Sharing the kinetic energy among the terms of the potential 10 ln r + 4r + r²

In the continuum in three dimensions, H = −∇² + V(r) (ħ = 1, mass ½), with V(r) = 10 ln r + 4r + r². Bound the lowest level E for ℓ = 0, ℓ = 1 and ℓ = 3 by splitting H into three one-term problems. Errors, in brackets, are relative to the kinetic energy.

Bounds are rounded outwards (lower ones down, upper ones up), and the scaled levels ε are rounded down. Errors come from the printed numbers.

Give each term a share x of T = −∇². The lowest level of a sum is at least the sum of the lowest levels, which by scaling are 10[ε − ½ ln(10/x)] for 10 ln r, 4^(2/3) x^(1/3) ε for 4r and √x ε for r². Each ε is the level for coefficients of unit size. It depends on λ, where the centrifugal term is (λ² − ¼)/r². For r², ε = 2 + 2λ. Validated node counts bound ε from below in the other cases. The best shares make ⟨T⟩ equal in the pieces' own ground states. Next, λ²/r² can have its own shares y, so that a piece's kinetic part is proportional to x(−d²/dr² − 1/(4r²)) + yλ²/r², and its own λ is λ√(y/x). The best y make the pieces agree on ⟨1/r²⟩ too. Moments are uncertified, as is a piece's slack, which is its energy in the true state minus its lowest level. Errors are measured from the middle of the true level's interval.

For ℓ = 0, λ = 0.5, and the true level has 1.65715 < E < 1.65716, ⟨T⟩ ≈ 6.45 and ⟨1/r²⟩ ≈ 10.2. With ε = 1.04433, 2.3381 and 3, equal shares give −6.563 + 4.085 + 1.732, or E ≥ −0.75 (37%), and ⟨T⟩ ≈ 15.0, 4.09 and 2.60. Shares 0.7767, 0.169 and 0.0543 give −2.3331 + 3.2574 + 0.6991, or E ≥ 1.623 (0.53%), with ⟨T⟩ ≈ 6.44, 6.42 and 6.44, and ⟨1/r²⟩ ≈ 10.5, 9.27 and 8.58. With both kinds of share:
term | x | y | own λ | ε | level | ⟨1/r²⟩ | share of slack
10 ln r | 0.744 | 0.8225 | 0.52572 | 1.06502 | −2.3413 | 10.2 | 26%
4r | 0.19 | 0.139 | 0.42766 | 2.25604 | 3.2682 | 10.2 | 28%
r² | 0.066 | 0.0385 | 0.38188 | 2.76376 | 0.7100 | 10.2 | 46%
This sums to E ≥ 1.636 (0.33%), so y removes 38% of the error. The radial function exp(−½(r/b)²) has ⟨H⟩ ≈ 1.5/b² + 0.18245 + 10 ln b + 4.51352b + 1.5b². At b = 0.483 that is 6.430 − 7.095 + 2.180 + 0.350, so E ≤ 1.87 (3.3%). The radial function exp(−½(r/b)^1.5) has ⟨H⟩ ≈ 0.846324/b² + 2.81856 + 10 ln b + 6.018302b + 2.77816b². At b = 0.362 that is 6.45832 − 7.34255 + 2.17863 + 0.36406, so E ≤ 1.6585 (0.021%).

For ℓ = 1, λ = 1.5, and the true level has 9.704868 < E < 9.704869, ⟨T⟩ ≈ 7.57 and ⟨1/r²⟩ ≈ 2.21. With ε = 1.64114, 3.36125 and 5, equal shares give −0.595 + 5.873 + 2.887, or E ≥ 8.16 (20%), and ⟨T⟩ ≈ 15.0, 5.87 and 4.33. Shares 0.661, 0.229 and 0.11 give 2.8285 + 5.1819 + 1.6583, or E ≥ 9.668 (0.49%), with ⟨T⟩ ≈ 7.56, 7.54 and 7.54, and ⟨1/r²⟩ ≈ 2.27, 2.11 and 2.01. With both kinds of share:
term | x | y | own λ | ε | level | ⟨1/r²⟩
10 ln r | 0.59 | 0.6988 | 1.6325 | 1.6991 | 2.8399 | 2.21
4r | 0.26 | 0.21 | 1.3481 | 3.21653 | 5.1731 | 2.21
r² | 0.15 | 0.0912 | 1.1696 | 4.33923 | 1.6806 | 2.21
This sums to E ≥ 9.693 (0.16%), so y removes 68% of the error. The radial function r exp(−½(r/b)^1.6) has ⟨H⟩ ≈ 1.46107124/b² + 6.0686529 + 10 ln b + 7.8583628b + 4.3516695b². At b = 0.439 that is 7.5812768 − 2.1639058 + 3.4498213 + 0.8386581, so E ≤ 9.70586 (0.013%).

For ℓ = 3, λ = 3.5, and the true level has 20.44716 < E < 20.44717, ⟨T⟩ ≈ 9.86 and ⟨1/r²⟩ ≈ 0.651. With ε = 2.28414, 5.05092 and 9, equal shares give 5.835 + 8.825 + 5.196, or E ≥ 19.85 (6.1%), and ⟨T⟩ ≈ 15.0, 8.82 and 7.79. Shares 0.508, 0.283 and 0.209 give 7.9421 + 8.3561 + 4.1145, or E ≥ 20.412 (0.36%), with ⟨T⟩ ≈ 9.84, 9.84 and 9.84, and ⟨1/r²⟩ ≈ 0.667, 0.643 and 0.625. With both kinds of share:
term | x | y | own λ | ε | level | ⟨1/r²⟩
10 ln r | 0.4 | 0.532 | 4.0364 | 2.40397 | 7.94532 | 0.652
4r | 0.31 | 0.276 | 3.3025 | 4.89765 | 8.35247 | 0.651
r² | 0.29 | 0.192 | 2.8479 | 7.69573 | 4.14428 | 0.652
This sums to E ≥ 20.4420 (0.052%), so y removes 85% of the error. The radial function r³ exp(−½(r/b)^1.6) has ⟨H⟩ ≈ 2.299574/b² + 10.22317 + 10 ln b + 11.53232b + 8.89612b². At b = 0.483 that is 9.85719 + 2.94578 + 5.57011 + 2.07537, so E ≤ 20.4485 (0.014%).